Blume–Capel model on the Lieb lattice, with J₁, J₃′, h and D

The infinite Lieb lattice consists of the integer points (x, y) with no odd coordinate (type A) or one (type B), with metric R² = x² + y². Each site has a spin S = 0 or ±1, and H = Σ J SᵢSⱼ + Σ D Sᵢ² − Σ h Sᵢ, counting each pair once, with couplings labelled by symmetry class.

class | R² | example | pairs per site
1 | 1 | (0,0) to (1,0), A–B | 4/3
3′ | 4 | (−1,0) to (1,0), B–B, a site at its midpoint | 2/3

Bound the ground-state energy per site, E₀, for (J₁, J₃′, h, D) = (3, 1, 4, 2), (20, 21, 52, 19), (−5, 2, 2, 3) and (10, 9, 2, 5).

With spatial averages M = ⟨S⟩, Q = ⟨S²⟩ and C = ⟨SᵢSⱼ⟩, the energy per site is E = (4/3)J₁C₁ + (2/3)J₃′C₃′ − (1/3)hM_A − (2/3)hM_B + (1/3)DQ_A + (2/3)DQ_B. An inequality that holds in every state of a small cluster can be averaged over all the cluster's symmetry images. That makes it a linear constraint on these moments in any configuration, periodic or not. Below, a, b, c, … are the values on a cluster's sites, in order, and brackets give the classes of their pairs. Each step adds a constraint that the last optimum violates, and minimizes E again. The steps were picked from a wider search, with the final certificate known.

For (3, 1, 4, 2), E = −(4/3)M_A − (8/3)M_B + (2/3)Q_A + (4/3)Q_B + 4C₁ + (2/3)C₃′. Term by term, E ≥ −26/3 at the moments (M_A, M_B, Q_A, Q_B, C₁, C₃′) = (1, 1, 0, 0, −1, −1).
On the site a (1,0) [type B], the integer N = a has ⟨N⟩ = M_B and ⟨N²⟩ = Q_B, so N(N−1) ≥ 0 gives L₁ = −M_B + Q_B ≥ 0. It was −1 at the last optimum; now linear programming gives E ≥ −22/3 at (1, 1, 0, 1, −1, −1).
On (0,0) [type A], (a)(a−1) ≥ 0 gives L₂ = −M_A + Q_A ≥ 0. It was −1; now E ≥ −20/3 at (1, 1, 1, 1, −1, −1).
On (0,0), (1,0) [types AB; in class 1], (a+b)(a+b−1) ≥ 0 gives L₃ = −M_A − M_B + Q_A + Q_B + 2C₁ ≥ 0. It was −2; now E ≥ −4 at (−1, 1, 1, 1, −1, −1).
On (−1,0), (1,0) [types BB; in class 3′], (a+b−1)(a+b−2) ≥ 0 gives L₄ = 1 − 3M_B + Q_B + C₃′ ≥ 0. It was −2; now E ≥ −28/9 at (−1/3, 1/3, 1, 1, −1, −1).
On the sites of L₄, (a+b)(a+b−1) ≥ 0 gives L₅ = −M_B + Q_B + C₃′ ≥ 0. It was −1/3; now E ≥ −3 at (−1/2, 1/2, 1, 1, −1, −1/2).
On the sites of L₄, −a − b + ab ≥ −1 in all 3² states, so L₆ = 1 − 2M_B + C₃′ ≥ 0. It was −1/2; now E ≥ −8/3 at (0, 0, 1, 1, −1, −1).
The certificate is E + 8/3 = (4/3)L₃ + (2/3)L₆ + (2/3)(1 − Q_A) + (4/3)(1 + C₁), in which no term is negative. From above, a search of periodic cells suggests S = −1 on type A and S = +1 on type B. Per cell SᵢSⱼ sums to −4 over 4 and 2 over 2 pairs, and the moments are (−1, 1, 1, 1, −1, 1), so E₀ = −8/3.
Relative to the ordering energy (a uniformly random configuration’s energy minus this one’s), 4/3 + 8/3 = 4, the gap went 150%, 117%, 100%, 33%, 11%, 8.3%, 0, and dropping one constraint reopens it to 67% (L₃) or 8.3% (L₆).

For (20, 21, 52, 19), E = −(52/3)M_A − (104/3)M_B + (19/3)Q_A + (38/3)Q_B + (80/3)C₁ + 14C₃′. With L₁ to L₆, E ≥ −77/3 at (1, 0, 1, 1, −1/2, −1).
On the straight row a (−1,0), b (0,0), c (1,0) [types BAB; ab, bc in class 1; ac in 3′], (a+b+c−1)(a+b+c−2) ≥ 0 gives L₇ = 2 − 3M_A − 6M_B + Q_A + 2Q_B + 4C₁ + 2C₃′ ≥ 0. It was −2; now E ≥ −97/6 at (0, −1/4, 1, 3/4, −1, −1).
On the sites of L₇, (a+b+c)(a+b+c−1) ≥ 0 gives L₈ = −M_A − 2M_B + Q_A + 2Q_B + 4C₁ + 2C₃′ ≥ 0. It was −3; now E ≥ −37/3 at (1, 0, 1, 1, 0, −1).
The certificate is E + 37/3 = (2/3)L₆ + 5L₇ + (5/3)L₈ + (2/3)(1 − M_A) + (1/3)(1 − Q_A) + (2/3)(1 − Q_B). Take S = −1 where x + y ≡ 1 mod 4; otherwise S = +1 (6-site √2×√2 cell). Per cell SᵢSⱼ sums to 0 over 8 and −4 over 4 pairs, which matches the optimum, so E₀ = −37/3.
Relative to the ordering energy, 38/3 + 37/3 = 25, the gap went 53%, 15%, 0, and dropping one constraint reopens it to 40% (L₇) or 15% (L₈). Dropping just L₆ costs nothing. For general couplings the multipliers are (2J₃′ − 2J₁)/3 on L₆, (J₁ − 2J₃′ + h)/6 on L₇, (J₁ + 2J₃′ − h)/6 on L₈, (2J₃′ − 2J₁)/3 on (1 − M_A), (J₁ − D)/3 on (1 − Q_A) and (2J₁ − 2D)/3 on (1 − Q_B). Varying h alone, the proof holds for 22 ≤ h ≤ 62.

For (−5, 2, 2, 3), E = −(2/3)M_A − (4/3)M_B + Q_A + 2Q_B − (20/3)C₁ + (4/3)C₃′. With L₁ to L₈, E ≥ −20/3 at (0, 0, 0, 0, 1, 0).
On the sites of L₃, (a−b)(a−b−1) ≥ 0 gives L₉ = −M_A + M_B + Q_A + Q_B − 2C₁ ≥ 0. It was −2; now E ≥ −17/3 at (−1, 1/2, 0, 1/2, 1, 0).
On the sites of L₃, (a−b)(a−b+1) ≥ 0 gives L₁₀ = M_A − M_B + Q_A + Q_B − 2C₁ ≥ 0. It was −3; now E ≥ −5 at (0, 0, 1, 1, 1, −1).
On the sites of L₇, (a−b+c)(a−b+c−1) ≥ 0 gives L₁₁ = M_A − 2M_B + Q_A + 2Q_B − 4C₁ + 2C₃′ ≥ 0. It was −3; now E ≥ −13/3 at (1, 1, 1, 1, 1, 1).
The certificate is E + 13/3 = (8/9)L₆ + (11/9)L₉ + (1/3)L₁₀ + (2/9)L₁₁ + (7/9)(1 − Q_A) + (8/3)(1 − C₁). Take S = +1 everywhere. Per cell SᵢSⱼ sums to 4 over 4 and 2 over 2 pairs, which matches the optimum, so E₀ = −13/3.
Relative to the ordering energy, 2 + 13/3 = 19/3, the gap went 37%, 21%, 11%, 0, and dropping one constraint reopens it to 11% (L₉) or 11% (L₁₁). Dropping just L₆ or L₁₀ costs nothing. For general couplings the multipliers are (6h − 2J₃′)/9 on L₆, (3h + 3D − 2J₃′)/9 on L₉, (h + D − 2J₃′)/3 on L₁₀, (4J₃′ − 3h)/9 on L₁₁, (3h + 3D − 4J₃′)/9 on (1 − Q_A) and (−4J₁ − 4D)/3 on (1 − C₁). Varying h alone, the proof holds for 1 ≤ h ≤ 8/3.

For (10, 9, 2, 5), E = −(2/3)M_A − (4/3)M_B + (5/3)Q_A + (10/3)Q_B + (40/3)C₁ + 6C₃′. With L₁ to L₁₁, E ≥ −37/3 at (−1, −1, 1, 1, −1, −1).
On the sites of L₇, (a+b+c)(a+b+c+1) ≥ 0 gives L₁₂ = M_A + 2M_B + Q_A + 2Q_B + 4C₁ + 2C₃′ ≥ 0. It was −6; now E ≥ −16/3 at (0, 0, 1, 1, −1, 1/2).
On the sites of L₇, ab + ac + bc ≥ −1 in all 3³ states, so L₁₃ = 1 + 2C₁ + C₃′ ≥ 0. It was −1/2; now E ≥ −4 at (−1, 1/2, 1, 1/2, −1, 1).
On the sites of L₇, a² + 2b² + c² + 3ab + 2ac + 3bc ≥ 0 in all 3³ states, so L₁₄ = Q_A + Q_B + 3C₁ + C₃′ ≥ 0. It was −1/2; now E ≥ −10/3 at (1, −1/2, 1, 1/2, −1/2, 0).
The certificate is E + 10/3 = (5/6)L₈ + (1/6)L₁₂ + (8/3)L₁₃ + (4/3)L₁₄ + (2/3)(1 − Q_A). Take S = −1 where x + y ≡ 1 mod 4; S = +1 for 0, 2; otherwise S = 0 (6-site √2×√2 cell). Per cell SᵢSⱼ sums to −4 over 8 and 0 over 4 pairs, which matches the optimum, so E₀ = −10/3.
Relative to the ordering energy, 10/3 + 10/3 = 20/3, the gap went 135%, 30%, 10%, 0, and dropping one constraint reopens it to 13% (L₈), 4.0% (L₁₂), 20% (L₁₃) or 10% (L₁₄). The simpler choice of S = −1 on type A and S = +1 on type B has moments (−1, 1, 1, 1, −1, 1), so the certificate's nonzero term is L₁₂ = 2, and it lies (1/6)·2 = 1/3 above the lower bound.

The searches whose results were kept took 0.2 s.